A lower bound on the ³P° energy of Ba⁵⁰⁺ from three moments of the distance between electrons

In Ba⁵⁰⁺, N = 6 electrons move around a fixed nucleus of charge Z = 56. In atomic units their nonrelativistic Hamiltonian is H = Σ h_i + Σ 1/r_ij, with h = −½∇² − Z/r and the second sum over the 15 pairs. We bound E, the lowest energy with total spin S = 1, orbital angular momentum L = 1 and odd parity, in the continuum and not just in a basis set. H conserves those and the z components of S and L, so we fix them all. States and levels of H always mean those of this sector. Working is shown rounded, but the final bounds have been verified in interval arithmetic from the exact integrals. Bounds on E are rounded outwards, and the windows between them come from the printed numbers. Some other working uses unrounded values, so its last digits may not match, and a number printed as zero may only be small.

Shells and pairs
The levels of h are −Z²/2n², which is −1568 for the K shell (1s) and −392 for the L shell (2s and 2p). Call everything orthogonal to them external, or X. There h ≥ −Z²/18 = −174.2. The lowest occupation of the shells is K²L⁴, with a one-electron energy of −(3/2)Z² = −4704. Its only ³P° term comes from the configuration 1s² 2s 2p³.

The mean of any function of r₁₂ in a pair state is a combination of the direct and exchange radial integrals F^k and G^k of its k-th Legendre component. For Z = 1 these are:
integral | r₁₂ | 1/r₁₂ | 1/r₁₂²
F⁰(1s,1s) | 35/16 | 5/8 | 2/3
F⁰(1s,2s) | 1007/162 | 17/81 | 0.09007
G⁰(1s,2s) | −896/19683 | 16/729 | 512/10935
F⁰(1s,2p) | 2549/486 | 59/243 | 0.08833
G¹(1s,2p) | −896/2187 | 112/2187 | 256/3645
F⁰(2s,2s) | 2167/256 | 77/512 | 4/105
F⁰(2s,2p) | 2001/256 | 83/512 | 17/420
G¹(2s,2p) | −837/256 | 45/512 | 3/56
F⁰(2p,2p) | 1815/256 | 93/512 | 11/210
F²(2p,2p) | −165/256 | 45/512 | 2/21

They scale as 1/Z, Z and Z². Here are the pair states at Z = 56, with the mean number of pairs that the ³P° term has in each.
pair | number | integrals | ⟨r₁₂⟩ | ⟨1/r₁₂⟩ | ⟨1/r₁₂²⟩
1s² ¹S | 1 | F⁰ | 0.03906 | 35.00 | 2091
1s2s ¹S | 1/2 | F⁰ + G⁰ | 0.1102 | 12.98 | 429.3
1s2s ³S | 3/2 | F⁰ − G⁰ | 0.1118 | 10.52 | 135.6
1s2p ¹P° | 3/2 | F⁰ + (1/3)G¹ | 0.09122 | 14.55 | 350.4
1s2p ³P° | 9/2 | F⁰ − (1/3)G¹ | 0.09610 | 12.64 | 203.6
2s² ¹S | 0 | F⁰ | 0.1512 | 8.422 | 119.5
2s2p ¹P° | 1/2 | F⁰ + (1/3)G¹ | 0.1201 | 10.72 | 182.9
2s2p ³P° | 5/2 | F⁰ − (1/3)G¹ | 0.1590 | 7.438 | 70.93
2p² ¹S | 2/3 | F⁰ + (2/5)F² | 0.1220 | 12.14 | 283.7
2p² ³P | 3/2 | F⁰ − (1/5)F² | 0.1289 | 9.188 | 104.5
2p² ¹D | 5/6 | F⁰ + (1/25)F² | 0.1261 | 10.37 | 176.2
The pairs 2s² ¹S and 2p² ¹S have the same symmetry. The element between them, −G¹(2s,2p)/√3, is 0.03371 for r₁₂ and −2.842 for 1/r₁₂.

The upper bound
Summed over the pairs, the repulsion is 35.00 + (1/2)·12.98 + (3/2)·10.52 + (3/2)·14.55 + (9/2)·12.64 + (1/2)·10.72 + (5/2)·7.438 + (2/3)·12.14 + (3/2)·9.188 + (5/6)·10.37 = 190.5, so the hydrogenic state has the energy −4513.5. With Z − q in place of Z in its orbitals, it has −(3/2)(Z² − q²) + 3.401(Z − q). That is least at q = 1.13, and gives E ≤ −4515.4. Hydrogenic orbitals with the separate charges 55.6 for 1s, 54.4 for 2s and 53.3 for 2p, made orthogonal in order of n, give E ≤ −4516.8.

A first lower bound
Bazley's inequality says that 1/r₁₂ ≥ Π(Π r₁₂ Π)⁻¹Π for any projector Π on pair states. For each pair we may choose Π according to where the other electrons are, since that commutes with everything that acts on the pair. Take Π to project on the KK, KL or LL pair states, whichever makes the number of K electrons 2. The resulting Hamiltonian conserves the occupation of the shells. With two K electrons, each pair within the K and L shells keeps a repulsion of 1/⟨r₁₂⟩. The exception is 2s² ¹S with 2p² ¹S, whose 2 × 2 matrix has to be inverted. That gives them 7.050 and 8.735, with −1.948 between them. All other pairs keep nothing.

In K²L⁴ the repulsion kept is 25.60 + (1/2)·9.075 + (3/2)·8.943 + (3/2)·10.96 + (9/2)·10.41 + (1/2)·8.325 + (5/2)·6.288 + (2/3)·8.735 + (3/2)·7.758 + (5/6)·7.927 = 150.8, which gives an energy of −4553.2. In K²L³X, the K and L electrons must have spin 1/2 or 3/2. Of such terms, 1s² 2s² 2p with 1s² 2p³ ²P° keeps the least repulsion, 25.60 + 9.075 + 3·8.943 + (1/2)·10.96 + (3/2)·10.41 + 7.050 + (1/2)·8.325 + (3/2)·6.288 = 103.2 in 1s² 2s² 2p, likewise 112.9 in 1s² 2p³, and −1.6 between them. The lower eigenvalue of that matrix is 103.0. In the same way, each other occupation that occurs in the sector has a floor under its energy.
occupation | one-electron energy ≥ | lowest term | repulsion kept | floor
K²L³X | −4486.2 | 1s² 2s² 2p with 1s² 2p³ ²P° | 103.0 | −4383.2
K²L²X² | −4268.4 | 1s² 2s² with 1s² 2p² ¹S | 68.1 | −4200.3
KL⁵ | −3528.0 | – | 0 | −3528.0
KL⁴X | −3310.2 | – | 0 | −3310.2
KL³X² | −3092.4 | – | 0 | −3092.4
L⁶ | −2352.0 | – | 0 | −2352.0
L⁵X | −2134.2 | – | 0 | −2134.2
L⁴X² | −1916.4 | – | 0 | −1916.4
Of the remaining occupations that symmetry doesn't rule out, K²LX³ has the lowest floor, −4007.1.
Every floor is higher, so E ≥ −4553.3.

Spending the spare energy
The other occupations have energy to spare, and we can trade it for more repulsion in the lowest one. Write V = 1/r₁₂, W = Π(Π r₁₂ Π)⁻¹Π and Q = 1 − Π. Bazley's inequality loses Δ = ΠVΠ − W. For any operator Y, expanding (1 − r₁₂Y)†V(1 − r₁₂Y) ≥ 0 gives V ≥ Y + Y† − Y†r₁₂Y. With Y = (1 − τ)W + τVΠ, that is V ≥ ΠVΠ − (1 − τ)²Δ + τ(QVΠ + ΠVQ). The last term takes the pair out of Π, and we remove it by completing a square with any κ > 0:
V ≥ ΠVΠ − (1 − τ)²Δ − τ²σ²/κ − κQ, where σ² = ΠV²Π − (ΠVΠ)².
The best τ is Δκ/(Δκ + σ²), which recovers τΔ. In return, a pair that is outside Π now attracts with strength κ. We use this only where the other electrons' shells are those of K²L⁴ less a pair in Π, with its own κ and τ for KK, KL and LL pairs, and keep Bazley's inequality elsewhere.

For example, 1s2p ³P° has Δ = 12.64 − 1/0.09610 = 2.23 and σ² = 203.6 − 12.64² = 43.8. For small κ a class of pairs recovers about κΔ²/σ². Summed over the pairs:
pairs | Δ | σ² | Δ²/σ²
KK | 9.40 | 866 | 0.10
KL | 19.8 | 573 | 0.68
LL | 10.5 | 246 | 0.45

Each other occupation pays for every pair whose removal leaves the same shells as removing a pair from K²L⁴. Its spare energy, the height of its floor above −4553.2, has to cover both that payment and the gain in the bound.
occupation | spare energy | payment
K²L³X | 170.0 | 2κ_KL + 3κ_LL
K²L²X² | 352.9 | κ_LL
KL⁵ | 1025 | 5κ_KK + 10κ_KL
KL⁴X | 1243 | κ_KK + 4κ_KL
KL³X² | 1461 | κ_KL
L⁶ | 2201 | 15κ_KK
L⁵X | 2419 | 5κ_KK
L⁴X² | 2637 | κ_KK

The occupation with the least to spare for each payment is K²L³X. A unit of its spare energy buys at first 0.68/2 = 0.34 from KL pairs or 0.45/3 = 0.15 from LL pairs. It pays nothing for KK pairs, so only the other occupations limit κ_KK. We optimize the prices in several forms, to two digits, and note which occupation has the least left over.
form | κ_KK | κ_KL | κ_LL | least left over | gain
all equal | 30 | 30 | 30 | K²L³X | 18.3
only KK pairs | 140 | 0 | 0 | L⁶ | 5.7
only KK and KL pairs | 71 | 65 | 0 | KL⁵ | 17.8
only KK and LL pairs | 140 | 0 | 52 | K²L³X | 12.9
all free | 120 | 40 | 22 | K²L³X | 21.9

The proof
KK pairs: σ²/κ is 866/120 = 7.21, so take τ = 0.57 ≈ 9.40/(9.40 + 7.21). The loss is 0.43²·9.40 + 0.57²·7.21 = 4.08.
KL pairs: σ²/κ is 573/40 = 14.3, so take τ = 0.58 ≈ 19.8/(19.8 + 14.3). The loss is 0.42²·19.8 + 0.58²·14.3 = 8.30.
LL pairs: σ²/κ is 246/22 = 11.2, so take τ = 0.48 ≈ 10.5/(10.5 + 11.2). The loss is 0.52²·10.5 + 0.48²·11.2 = 5.42.
So K²L⁴ keeps a repulsion of 190.5 − 17.8 = 172.7, for an energy of −4531.3. After paying, the lowest other floors are −4383.2 − 2·40 − 3·22 = −4529.2 for K²L³X, −3528.0 − 5·120 − 10·40 = −4528.0 for KL⁵ and −4200.3 − 22 = −4222.3 for K²L²X².

Result
−4531.4 ≤ E ≤ −4516.8. The window of 14.6 is 7.7% of the hydrogenic state's repulsion, where Bazley's inequality alone left 36.5.